A stack of three layers of electrons and holes

Fermions with the Coulomb interaction fill parallel planes, each with density 1/(πr_s²) and a neutralizing background in that plane, with no tunnelling. In Hartree units, we bound the ground-state energy per particle, ε, for d = 6, 8 and 20.

Layer | Height z | Charge | r_s | Flavours | Principal masses
1 | 0 | −1 | 8 | 6 | 0.5, 1
2 | d | 1 | 15 | 2 | 2, 10
3 | 2d | 1 | 15 | 1 | 1, 9

Bounds on ε are rounded outwards (lower ones down, upper ones up). Gaps and the trial's gain come from the printed numbers.

A layer with ν flavours has kinetic energy at least t = 1/(ν m r_s²), and its Fermi sea has the exchange energy −8/(3π√ν r_s), with m the masses' geometric mean and exchange reduced by the ellipse. From above, each layer is independently a sea, a polarized sea or a crystal (a polarized determinant of Gaussians on a triangular lattice). Let x be its share of the particles.

Layer | Share x | t | Exchange | Best state | Kinetic | Potential
1 | 225/353 | 0.003683 | −0.0430 | crystal | 0.02952 | −0.11459
2 | 64/353 | 0.000497 | −0.0385 | crystal | 0.00437 | −0.06939
3 | 64/353 | 0.001481 | −0.0526 | crystal | 0.00584 | −0.06753
So Σxt = 0.002706 and ε ≤ −0.0771.

From below (Onsager, Lieb–Narnhofer), smear each charge of layer i, and its background, over a ball of radius Rᵢ, and let zᵢⱼ be the layers' distances. By Newton's theorem that can only lower repulsion, and leaves attraction alone if Rᵢ + Rⱼ ≤ zᵢⱼ. The smeared energy is positive, once the self-energies 3x/(5R) are added. A sheet's potential is −2πn|z|, so unsmearing the backgrounds costs xᵢ⟨|zᵢⱼ + h − h′| − zᵢⱼ⟩/r_s,j² for each ordered pair of layers, h and h′ being heights in their balls. Within a layer that's 18xR/(35r_s²). For hollow shells 3/5 and 18/35 become 1/2 and 2/3.

d = 6 | 1 | 2 | 3
R | 3.8 | 2.2 | 8.2
R/r_s | 0.48 | 0.15 | 0.55
self-energy | 0.100641 | 0.049446 | 0.013266
own background | 0.019463 | 0.000912 | 0.003398
Opposite charges about touch for 1–2 (3.8 + 2.2 ≤ 6) and 1–3 (3.8 + 8.2 ≤ 12). The overlap 2–3 (2.2 + 8.2 > 6) costs 0.000185. So ε ≥ 0.002706 − 0.163353 − 0.023773 − 0.000185, which certifies −0.1847.

d = 8 | 1 | 2 | 3
R | 4.9 | 3.1 | 11.1
R/r_s | 0.61 | 0.21 | 0.74
self-energy | 0.078048 | 0.035091 | 0.009800
own background | 0.025097 | 0.001285 | 0.004600
Opposite charges about touch for 1–2 (4.9 + 3.1 ≤ 8) and 1–3 (4.9 + 11.1 ≤ 16). The overlap 2–3 (3.1 + 11.1 > 8) costs 0.000281. So ε ≥ 0.002706 − 0.122939 − 0.030982 − 0.000281, which certifies −0.1515.

d = 20 | 1 | 2 | 3
R | 8.3 | 11.7 | 15.9
R/r_s | 1.0 | 0.78 | 1.1
self-energy | 0.046077 | 0.009298 | 0.006842
own background | 0.042512 | 0.004849 | 0.006589
Opposite charges about touch for 1–2 (8.3 + 11.7 ≤ 20). The overlap 2–3 (11.7 + 15.9 > 20) costs 0.000036. So ε ≥ 0.002706 − 0.062217 − 0.053950 − 0.000036, which certifies −0.1135.

ε ≥ | d = 6 | d = 8 | d = 20
equal shells | −0.1872 (R = 3) | −0.1532 (R = 4) | −0.1216 (R = 8.1)
unequal shells | −0.1648 | −0.1406 | −0.1174
unequal balls | −0.1847 | −0.1515 | −0.1135
best gap/0.0798, the trial's gain over Σxt | 110% | 80% | 46%